Boundary terms in a cluster bound for the t–J model on the tetramerized chain at n = 1/2

Spin-½ electrons move on an infinite one-dimensional lattice with sites A, B, C and D in each cell, and the operators c are projected so that no site is doubly occupied. Each cell's bonds, with the far end's cell offset in brackets, are of three types:
  α (in tetramers): A–B, C–D, with t = 1, J = 2
  β (in tetramers): B–C, with t = 1, J = 2
  γ (between tetramers): D–A(1), with t = 0.7, J = 0.98
Each site has two bonds.

  H = Σ_bonds [−t T_ij + J(S_i·S_j − (1/4) n_i n_j)],

with T_ij = Σ_σ (c†_iσ c_jσ + h.c.), n_i = n_i↑ + n_i↓ and S_i the spin at i. There are n = 1/2 electrons per site, or 2 per cell, and e is the ground-state energy per site.

Take the cluster A0 B0 C0 D0 A1, with sites numbered 1 to 5 in that order. Sites are named by position, so B1 is site B of cell 1. Which equalities between the means of equivalent operators raise its lower bound on e most, starting from equal weights?

Bounds are rounded outwards (lower ones down, upper ones up). Gaps and percentages come from the printed numbers.

Averaging a ground state over the lattice's symmetries keeps its energy and gives equivalent terms equal means. The equivalent sites are A ~ D and B ~ C. So if a cluster operator h has the same total coefficient, for each type of term, as one cell of H − μ Σ n_i, then 4e − 2μ = ⟨h⟩, which is at least the lowest level λ of h over all sectors of particle number and Sᶻ. Each bound has its own best μ, and a cluster's means refer to a mixture of the lowest states of h with the right density. The cluster has the bonds α 12 34, β 23, γ 45. Equal weights give
  h = −(T_12 + T_23 + T_34) − 0.7 T_45 + 2(S_1·S_2 + S_2·S_3 + S_3·S_4) − 0.5(n_1 n_2 + n_2 n_3 + n_3 n_4) + 0.98 S_4·S_5 − 0.245 n_4 n_5 − μ[(2/3)(n_1 + n_4 + n_5) + (n_2 + n_3)],
and e ≥ −0.8997 at μ ≈ −1.15. The largest sector has 30 states. Some of the means that should agree are (uncertified)
  T_12 0.626, T_34 0.554;
  S_1·S_2 −0.123, S_3·S_4 −0.203;
  n_1 n_2 0.180, n_3 n_4 0.313;
  n_1 0.430, n_4 0.577, n_5 0.175;
  n_2 0.584, n_3 0.628.

Upper bounds come from trial states. Uncorrelated sites, filled at random, have energy −349/3200. A Fermi sea with one fixed spin direction on each site (hardly any net spin) gives e ≤ −0.6086. Matrix-product states of bond dimension 16 and 40 give e ≤ −0.8413 and −0.8415. A gap is the distance from a lower bound to −0.8415, relative to the energy −349/3200 + 0.8415 ≈ 0.7324 gained over the uncorrelated sites.

If operators F and G are equivalent in the lattice, a multiple of F − G may be added to h, and the best one forces ⟨F⟩ = ⟨G⟩. For the five types of operator whose means disagree most, among simple ones on up to three orbitals, imposing just the most violated relation gives
  n_4 − n_5, with mean 0.402: e ≥ −0.8737;
  n_3 n_4 − n_1 n_2, with mean 0.133: e ≥ −0.8978;
  n_4 T_13 − n_1 T_24, with mean 0.104: e ≥ −0.8975;
  n_4 T_12 − n_1 T_34, with mean 0.101: e ≥ −0.8980;
  n_4 T_23 − n_1 T_23, with mean 0.099: e ≥ −0.8983.
Each step below makes such trials and keeps the best, reoptimizing all coefficients. An arrow is a translation, and ~ another symmetry.
step | F | G | their sites | ⟨F⟩, ⟨G⟩ before | both after | lower bound | its rise as a share of the starting gap
1 | n_4 | n_5 | D0 ~ A1 | 0.577, 0.175 | 0.392 | −0.8737 | 45%
2 | T_13 | T_24 | A0 C0 ~ B0 D0 | 0.598, 0.494 | 0.537 | −0.8712 | 4.3%
3 | n_3 T_12 | n_2 T_34 | C0 A0 B0 ~ B0 C0 D0 | 0.397, 0.360 | 0.376 | −0.8709 | 0.5%
4 | n_4 T_13 | n_1 T_24 | D0 A0 C0 ~ A0 B0 D0 | 0.202, 0.190 | 0.198 | −0.8709 | 0%
5 | n_2 | n_3 | B0 ~ C0 | 0.591, 0.577 | 0.584 | −0.8707 | 0.3%
6 | n_1 | n_4 | A0 ~ D0 | 0.421, 0.413 | 0.416 | −0.8707 | 0%

Steps 2, 3 and 4 bring in operators that h did not contain. Rounded to three decimals, the final certificate, at μ = −1.204, adds to h
  0.534(n_4 − n_5) + 0.118(T_13 − T_24) + 0.102(n_3 T_12 − n_2 T_34) + 0.088(n_4 T_13 − n_1 T_24) + 0.066(n_2 − n_3) + 0.021(n_1 − n_4).
With 0, 1, 2, … electrons the lowest levels are about 0.00, −0.56, −1.075, −1.075, −0.99, −0.31. The proved minimum gives e ≥ [−1.0748 − 1.204 × 2]/4 = −0.8707.

Optimizing the weights of H's terms imposes 6 relations and gives −0.8708. Whole families, with S_ij = ½ c†_i σ c_j + h.c. (σ being the Pauli matrices), add to that:
family | more relations | lower bound | share of that gap closed
+ S_k·S_ij | 6 | −0.8706 | 0.7%
+ n_k T_ij | 6 | −0.8707 | 0.3%
+ the families on up to two orbitals together | 3 | −0.8708 | 0%
+ the families on up to three orbitals together | 23 | −0.8706 | 0.7%
The single families' largest mismatches at the optimized weights are S_3·S_24 −0.253 against S_2·S_13 −0.260; n_2 T_13 0.322 against n_3 T_24 0.316.
The families n_k S_i·S_j, T_ij, n_i n_j, n_k n_i n_j and S_i·S_j, with eleven relations in all, gain next to nothing alone and have no row. The last row took <0.1 s from a warm start, and the six chosen relations reach 99.7% of its gain over their starting point.

The gap 0.0291 of the best bound splits among the terms of H by the difference of their uncertified means:
term | coefficient per site | mean in the bound | in the best trial state | part of the gap
T_ij on α bonds | −0.5 | 0.60800 | 0.62244 | −0.0072
S_i·S_j on α bonds | 1 | −0.11951 | −0.10295 | 0.0166
n_i n_j on α bonds | −0.25 | 0.17829 | 0.16202 | 0.0041
T_ij on β bonds | −0.25 | 0.60183 | 0.57481 | 0.0068
S_i·S_j on β bonds | 0.5 | −0.18523 | −0.22890 | −0.0218
n_i n_j on β bonds | −0.125 | 0.27673 | 0.32195 | −0.0057
T_ij on γ bonds | −0.175 | 0.61211 | 0.42931 | 0.0320
S_i·S_j on γ bonds | 0.245 | −0.04888 | −0.02623 | 0.0055
n_i n_j on γ bonds | −49/800 | 0.09390 | 0.11340 | −0.0012

Result: −0.8706 ≤ e ≤ −0.8415, a gap of 4.0%. The lower bound comes from adding the family S_k·S_ij, by a separate certificate that is not shown. The best mean-field energy found, −0.6086, is too high by 0.2329 to 0.2620.